Kerr modes with frequency doubling on an open chain of three sites

The a are boson annihilation operators, with no limit on the numbers n = a†a. Enclose the lowest eigenvalue E₀ of
  (a) H = −8a₁†a₁ − 8a₂†a₂ − 8a₃†a₃ + 3a₁†²a₁² + a₂†²a₂² + 3a₃†²a₃² − (4a₁ + 12a₂ + 4a₃ + a₂†²a₁ + a₃†²a₂ + h.c.)
  (b) H = 2a₁†a₁ − 4a₂†a₂ + 2a₃†a₃ + 2a₁†²a₁² + 3a₂†²a₂² + 2a₃†²a₃² − (4a₁ + 4a₃ + 4a₂†²a₁ + 4a₃†²a₂ + h.c.)
  (c) H = −2a₁†a₁ + 4a₂†a₂ − 4a₃†a₃ + a₁†²a₁² + 3a₂†²a₂² + 3a₃†²a₃² − (12a₁ + a₂†²a₁ + 3a₃†²a₂ + h.c.)
  (d) H = 2a₁†a₁ + 2a₂†a₂ + 2a₃†a₃ + a₁†²a₁² + a₂†²a₂² + a₃†²a₃² − (4a₁ + 4a₂ + 4a₃ + a₂†²a₁ + a₃†²a₂ + h.c.)

Bounds are rounded outwards (lower ones down, upper ones up). Percentages come from the rounded numbers as printed.

(a) With |A|² = A†A, put each term that changes the n's into a square:
  (1/4)|4a₁ − a₂²|² = 4a₁†a₁ + (1/4)a₂†²a₂² − (a₂†²a₁ + h.c.)
  |a₂ − a₃²|² = a₂†a₂ + a₃†²a₃² − (a₃†²a₂ + h.c.)
  2|−2 + a₁|² = 8 + 2a₁†a₁ − (4a₁ + h.c.)
  4|−3 + a₂|² = 36 + 4a₂†a₂ − (12a₂ + h.c.)
  2|−2 + a₃|² = 8 + 2a₃†a₃ − (4a₃ + h.c.)
Since a†²a² = n(n − 1), what is left is −52 and a function of each whole number n:
  3n₁(n₁ − 1) − 14n₁ ≥ −24, at n₁ = 3
  (3/4)n₂(n₂ − 1) − 13n₂ ≥ −63, at n₂ = 9
  2n₃(n₃ − 1) − 10n₃ ≥ −18, at n₃ = 3
The squares are nonnegative, so adding all this gives E₀ ≥ −157.

For an upper bound, take coherent states with α = (1.6, 2.8, 1.6), which replace each a and a† by its α. Then ⟨H⟩ = −8·2.56 − 8·7.84 − 8·2.56 + 3·6.5536 + 61.4656 + 3·6.5536 − 8·1.6 − 24·2.8 − 8·1.6 − 2·12.544 − 2·7.168 = −135.1168.

Hence −157 ≤ E₀ ≤ −135.1168, a gap of 16% of the trial energy's depth below the vacuum (at 0).

(b) Take
  (4/3)|3a₁ − a₂²|² = 12a₁†a₁ + (4/3)a₂†²a₂² − (4a₂†²a₁ + h.c.)
  2|2a₂ − a₃²|² = 8a₂†a₂ + 2a₃†²a₃² − (4a₃†²a₂ + h.c.)
  2|−2 + a₁|² = 8 + 2a₁†a₁ − (4a₁ + h.c.)
  2|−2 + a₃|² = 8 + 2a₃†a₃ − (4a₃ + h.c.)
What is left is −16 and
  2n₁(n₁ − 1) − 12n₁ ≥ −24, at n₁ = 3
  (5/3)n₂(n₂ − 1) − 12n₂ ≥ −28, at n₂ = 4
  nothing on site 3
So E₀ ≥ −68.

For an upper bound, take coherent states with α = (1.5, 2, 2). Then ⟨H⟩ = 2·2.25 − 4·4 + 2·4 + 2·5.0625 + 3·16 + 2·16 − 8·1.5 − 8·2 − 8·6 − 8·8 = −53.375.

Hence −68 ≤ E₀ ≤ −53.375, a gap of 27% of the trial energy's depth below the vacuum (at 0).

(c) Take
  (1/10)|2a₁ − 5a₂²|² = (2/5)a₁†a₁ + (5/2)a₂†²a₂² − (a₂†²a₁ + h.c.)
  (1/2)|3a₂ − 2a₃²|² = (9/2)a₂†a₂ + 2a₃†²a₃² − (3a₃†²a₂ + h.c.)
  6|−2 + a₁|² = 24 + 6a₁†a₁ − (12a₁ + h.c.)
What is left is −24 and
  n₁(n₁ − 1) − (42/5)n₁ ≥ −22, at n₁ = 5
  (1/2)n₂(n₂ − 1) − (1/2)n₂ ≥ −1/2, at n₂ = 1
  n₃(n₃ − 1) − 4n₃ ≥ −6, at n₃ = 2
So E₀ ≥ −105/2 = −52.5.

For an upper bound, take coherent states with α = (2, 1, 1.2). Then ⟨H⟩ = −2·4 + 4 − 4·1.44 + 16 + 3 + 3·2.0736 − 24·2 − 2·2 − 6·1.44 = −45.1792.

Hence −52.5 ≤ E₀ ≤ −45.1792, a gap of 16% of the trial energy's depth below the vacuum (at 0).

(d) Take
  (1/6)|3a₁ − 2a₂²|² = (3/2)a₁†a₁ + (2/3)a₂†²a₂² − (a₂†²a₁ + h.c.)
  (1/20)|5a₂ − 4a₃²|² = (5/4)a₂†a₂ + (4/5)a₃†²a₃² − (a₃†²a₂ + h.c.)
  (2/3)|−3 + 2a₁|² = 6 + (8/3)a₁†a₁ − (4a₁ + h.c.)
  (4/15)|−5 + 3a₂|² = 20/3 + (12/5)a₂†a₂ − (4a₂ + h.c.)
  (2/3)|−3 + 2a₃|² = 6 + (8/3)a₃†a₃ − (4a₃ + h.c.)
What is left is −56/3 and
  n₁(n₁ − 1) − (13/6)n₁ ≥ −7/3, at n₁ = 2
  (1/3)n₂(n₂ − 1) − (33/20)n₂ ≥ −59/20, at n₂ = 3
  (1/5)n₃(n₃ − 1) − (2/3)n₃ ≥ −14/15, at n₃ = 2
So E₀ ≥ −1493/60 ≥ −24.8834.

For an upper bound, take coherent states with α = (1.2, 1.4, 1.4). Then ⟨H⟩ = 2·1.44 + 2·1.96 + 2·1.96 + 2.0736 + 3.8416 + 3.8416 − 8·1.2 − 8·1.4 − 8·1.4 − 2·2.352 − 2·2.744 = −21.7152.

Hence −24.8834 ≤ E₀ ≤ −21.7152, a gap of 15% of the trial energy's depth below the vacuum (at 0). Numerically (uncertified) E₀ ≈ −22.3061, so the lower bound has 81% of the slack.